Bosons in a Landau level at ν = 6 with V₀, V₂, V₄ and V₆ repulsion: bounds in the thermodynamic limit

Bosons are restricted to a Landau level of the infinite plane, at filling ν = 6. Pairs of relative angular momentum m have the energies V₀ = 1, V₂ = 0.75, V₄ = 0.5 and V₆ = 0.25, and the others none. The magnetic length is 1. Bound e, the least energy per particle of a translation-invariant state.

Bounds are rounded outwards (lower ones down, upper ones up). Gaps come from the printed numbers.

Uncorrelated bosons have e₀ = 2ν Σ V_m = 30. A condensate with one vortex per cell has e = ν Σ_G u(G) over the reciprocal lattice, with u = Σ V_m L_m(G²) exp(−G²/2) = (5/2 − 5 G² + (15/4) G⁴ − (7/6) G⁶ + (17/96) G⁸ − (1/80) G¹⁰ + (1/2880) G¹²) exp(−G²/2). Averaged over translations, these bound e from above. Each u is taken at the unrounded G, and r collects the further shells and the rounding.
Triangular, G ≈ 0, 2.69, 4.67, 5.39: 6·[2.5 + 6·0.215 + 6·0.0984 + 6·0.0251 + r] ≤ 27.19, with r ≈ −0.0008.
Square, G ≈ 0, 2.51, 3.54, 5.01: 6·[2.5 + 4·0.202 + 4·0.155 + 4·0.0577 + r] ≤ 25.62, with r ≈ 0.11.
Rectangular of aspect 4.75 (the best of 32 further shapes), G ≈ 0, 1.15, 2.30, 3.45: 6·[2.5 + 2·0.124 + 2·0.198 + 2·0.162 + r] ≤ 22.92, with r ≈ 0.351.

The pair projector on m has the Fourier transform 4π L_m(q²) exp(−q²/2), with Laguerre's L_m. A positive-definite interaction costs at least its Hartree energy less its self-energy, which for that projector is ν − (−1)^m per particle. Pairs with odd m don't occur, so their energies can be changed freely, and the others can be lowered. So use any pair energies w_m with w_m ≤ V_m for even m and P(x) = Σ w_m L_m(x) ≥ 0 for x = q² ≥ 0. Then e ≥ 5 Σ_even w_m + 7 Σ_odd w_m.
With w₀, …, w₃ = 1, 0.23, 0.73, 0, Σ w_m L_m(x) = 1.96 − 1.69 x + 0.73 x²/2!. An exact root count shows P ≥ 0, with a local minimum of 0.0038 at q ≈ 1.52. So e ≥ 5·1.73 + 7·0.23 ≥ 10.26.
With w₀, …, w₉ = 1, 0.561, 0.604, 0.339, 0.337, 0.251, 0.25, 0.102, 0, −0.012, Σ w_m L_m(x) = 3.432 − 7.495 x + 11.613 x²/2! − 11.759 x³/3! + 7.4 x⁴/4! − 2.381 x⁵/5! − 0.044 x⁶/6! + 0.33 x⁷/7! − 0.108 x⁸/8! + 0.012 x⁹/9!. An exact root count shows P ≥ 0, with local minima of 0.00038 at q ≈ 1.12, 0.00097 at q ≈ 2.19, 0.018 at q ≈ 3.60 and 546 at q ≈ 5.51. So e ≥ 5·2.191 + 7·1.241 ≥ 19.64.

The table gives the best such bound, with w_m to six places, as more m are used, so its rows are separate certificates that can beat the more coarsely rounded working above. It also describes the dual optimum (uncertified): the rings where P = 0, which carry all its structure factor, and its pairs per particle in each channel, which would be 12 without correlations.
m ≤ | e ≥ | gap | first rings, q | pairs, m = 0, 2, … | time
1 | 5.00 | 253% | – | 5.00 | 0.2 s
3 | 10.27 | 179% | 1.52 | 10.3, 0 | 0.7 s
5 | 14.73 | 116% | 1.26, 2.67 | 14.3, 0, 0.98 | 0.5 s
7 | 18.66 | 60% | 1.13, 2.23, 3.94 | 17.7, 0, 0, 3.89 | 0.5 s
9 | 19.65 | 46% | 1.12, 2.19, 3.60 | 17.9, 0, 0, 7.18 | 0.4 s
13 | 19.72 | 45% | 1.12, 2.18, 3.54 | 17.9, 0, 0, 7.44 | 0.3 s
21 | 19.75 | 45% | 1.11, 2.18, 3.51 | 17.9, 0, 0, 7.50 | 0.5 s
33 | 19.76 | 45% | 1.12, 2.18, 3.50 | 17.9, 0, 0, 7.49 | 0.7 s
So 19.76 ≤ e ≤ 22.92, with the lower bound from the row m ≤ 33, whose own certificate isn't printed. Gaps are shares of e₀ − 22.92 = 7.08, and include the trial state's error.

Other fillings, with m ≤ 21:
ν | e ≥ | e ≤ | best state tried
2/3 | 1.40 | 2.55 | rectangular of aspect 4.75
3/2 | 4.22 | 5.73 | rectangular of aspect 4.75
3 | 9.40 | 11.46 | rectangular of aspect 4.75
20 | 68.13 | 76.39 | rectangular of aspect 4.75